TM gap above band 8 of a rectangular photonic crystal of round rods, with plane group pg

Light in the plane of an infinite crystal obeys −∇²E = (2πν)² εE, for the field perpendicular to the plane, where ν is 1 over the vacuum wavelength. The cell is spanned by perpendicular vectors of lengths 1 and 0.8. With centres in fractional coordinates, ε = 12 in discs of radius 0.15 centred at (0.45, 0.05) and (0.55, 0.55); ε = 12 in discs of radius 0.07 centred at (0, 0) and (0, 1/2); and ε = 1 elsewhere. Bound max ν₈(k) and min ν₉(k) over the Brillouin zone.

Bounds, including that on |k|, are rounded outwards (lower ones down, upper ones up). So are the percentages that bound gap/midgap, which come from the printed bounds on ν.

Wave vectors are listed in the reciprocal basis, so exp(2πi G·r) is periodic for integers G = (h, j), and |G|² = h² + 1.5625j². The discs fill f = 2×π×0.15²/0.8 ≈ 0.1767 and 2×π×0.07²/0.8 ≈ 0.03848 of the cell. So ε has mean 3.367 and Fourier coefficients 11 × Σ f F S, where F = 2J₁(x)/x at x = 2π|G| × radius, and S is the mean of exp(−2πi G·r) over the centres. These are the first few, with each entry calculated from unrounded values:

G | G² | x | F | S | coefficient
(1, 0) | 1 | 0.94, 0.44 | 0.893, 0.976 | −0.951, 1 | −1.238
(0, 1) | 1.5625 | 1.18, 0.55 | 0.836, 0.963 | 0, 0 | 0
(1, 1) | 2.5625 | 1.51, 0.70 | 0.741, 0.939 | −0.095 − 0.294i, 0 | −0.138 − 0.423i
(2, 0) | 4 | 1.88, 0.88 | 0.617, 0.906 | 0.809, 1 | 1.354
(2, 1) | 5.5625 | 2.22, 1.04 | 0.497, 0.871 | 0.182 + 0.559i, 0 | 0.176 + 0.540i
(0, 2) | 6.25 | 2.36, 1.10 | 0.449, 0.856 | 0.809 − 0.588i, 1 | 1.069 − 0.513i
(1, 2) | 7.25 | 2.54, 1.18 | 0.384, 0.835 | −0.769 + 0.559i, 1 | −0.221 + 0.418i

Write [g] for a function's matrix in the kept plane waves. Ritz's method, with [ε], gives upper bounds. By Cauchy–Schwarz, multiplication by a positive g is at least the operator that is [1/g]⁻¹ on those waves and 0 on the rest. Apply that to g = c − ε, with a constant c > 12. The omitted waves then decouple and see ε = c. So replacing [ε] by c − [1/g]⁻¹ gives lower bounds, so long as each omitted wave has |k + G|² ≥ cν².

Symmetry and time reversal leave 1/4 of the zone, a quadrilateral with corners Γ = (0, 0), X = (1/2, 0), Y = (0, 1/2) and S = (1/2, 1/2). There |k| ≤ 0.8004, so c = (least omitted |G| − 0.8004)²/1.17², rounded down, serves up to ν = 1.17. Where a coarse search puts the edges:

waves | next G² | c | ν₈ at Γ | ν₉ at X | time
15 | 6.25 | 2.11 | ≤ 1.228, no lower bound | ≤ 1.170, no lower bound | 6 ms
47 | 18.0625 | 8.69 | ≤ 0.877, no lower bound | ≤ 1.065, no lower bound | 12 ms
133 | 55.0625 | 32 | [0.840, 0.854] | [1.020, 1.036] | 0.1 s
353 | 140.5625 | 89.2 | [0.8500, 0.8520] | [1.0302, 1.0327] | 1.5 s

With 353 waves, the symmetry points and corners have:

k | vacuum ν² | ν₈ | ν₉
Γ | 0, 1 (×2), 25/16 (×2), 41/16 (×4) | [0.850, 0.852] | [1.096, 1.100]
X | 1/4 (×2), 29/16 (×4), 9/4 (×2), 61/16 (×4) | [0.848, 0.851] | [1.030, 1.033]
Y | 0.39 (×2), 1.39 (×4), 3.52 (×2), 4.39 (×4) | [0.786, 0.789] | [1.086, 1.092]
S | 0.64 (×4), 2.64 (×4), 3.77 (×4) | [0.787, 0.790] | [1.071, 1.076]

The quadratic form is convex in k. So on a triangle, the top Ritz value in the centre's eight lowest states is greatest at a corner, and bounds ν₈ from above. Five triangles give ν₈ ≤ 0.8783, as the worst cell keeps the better bound that the same test gave on a larger cell, from which it was cut:

corners | its ν there | bound kept from a larger cell
Γ, (0, 1/4), (1/4, 1/4) | 0.8672, 0.8413, 0.8422 | –
Γ, X, (1/4, 1/4) | 0.8624, 0.8603, 0.8508 | –
(0, 1/4), Y, (1/4, 1/4) | 0.8405, 0.8014, 0.8412 | –
(1/4, 1/4), Y, S | 0.8456, 0.8013, 0.8061 | –
(1/4, 1/4), X, S | 0.8382, 0.8807, 0.8161 | 0.8783 on Γ, X, S

For ν₉, take the lower-bound form, replace it by its tangent in k at the centre, and add a large penalty, of rank eight, on its own eight lowest states there. The least eigenvalue is then at most ν₉², and concave in k, so it's least at a corner. Five triangles give ν₉ ≥ 1.0097:

corners | its ν there
Γ, Y, S | 1.0404, 1.0701, 1.0202
Γ, (1/4, 0), (1/4, 1/4) | 1.0886, 1.0544, 1.0568
(1/4, 0), X, (1/4, 1/4) | 1.0530, 1.0097, 1.0562
(1/4, 1/4), X, (1/2, 1/4) | 1.0548, 1.0123, 1.0421
(1/4, 1/4), (1/2, 1/4), S | 1.0537, 1.0422, 1.0572

Now bisect the worst cell repeatedly, each half keeping its parent's bound if that is better.

triangles | max ν₈ ≤ | min ν₉ ≥ | gap/midgap ≥ | time
2 + 2 | 0.9016 | 1.0005 | 10.3% | 1.1 s
5 + 5 | 0.8783 | 1.0097 | 13.9% | 3.4 s
20 + 20 | 0.8543 | 1.0300 | 18.6% | 13 s
80 + 80 | 0.8520 | 1.0302 | 18.9% | 49 s

So 0.8520 < ν < 1.0302 has no TM mode. Conversely ν₈ ≥ 0.8500 at Γ and ν₉ ≤ 1.0327 at X, which encloses both edges and limits the ratio to 19.5%. Before rounding, the cutoff's uncertainty in those two levels makes up nearly all of the enclosures' combined width. Those two Ritz states hold 96% and 57% of their electric energy where ε = 12.

With 147 waves and other sizes:

radius | max ν₈ | min ν₉
0.135, 0.055 | [0.891, 0.915] | [1.068, 1.085]
0.145, 0.065 | [0.853, 0.872] | [1.032, 1.054]
0.155, 0.075 | [0.820, 0.837] | [0.989, 1.014]
0.165, 0.085 | [0.792, 0.807] | [0.935, 0.967]

Raising ε anywhere lowers every frequency, so 0.915 < ν < 0.935 stays free of TM modes even if each radius errs independently by up to 0.015.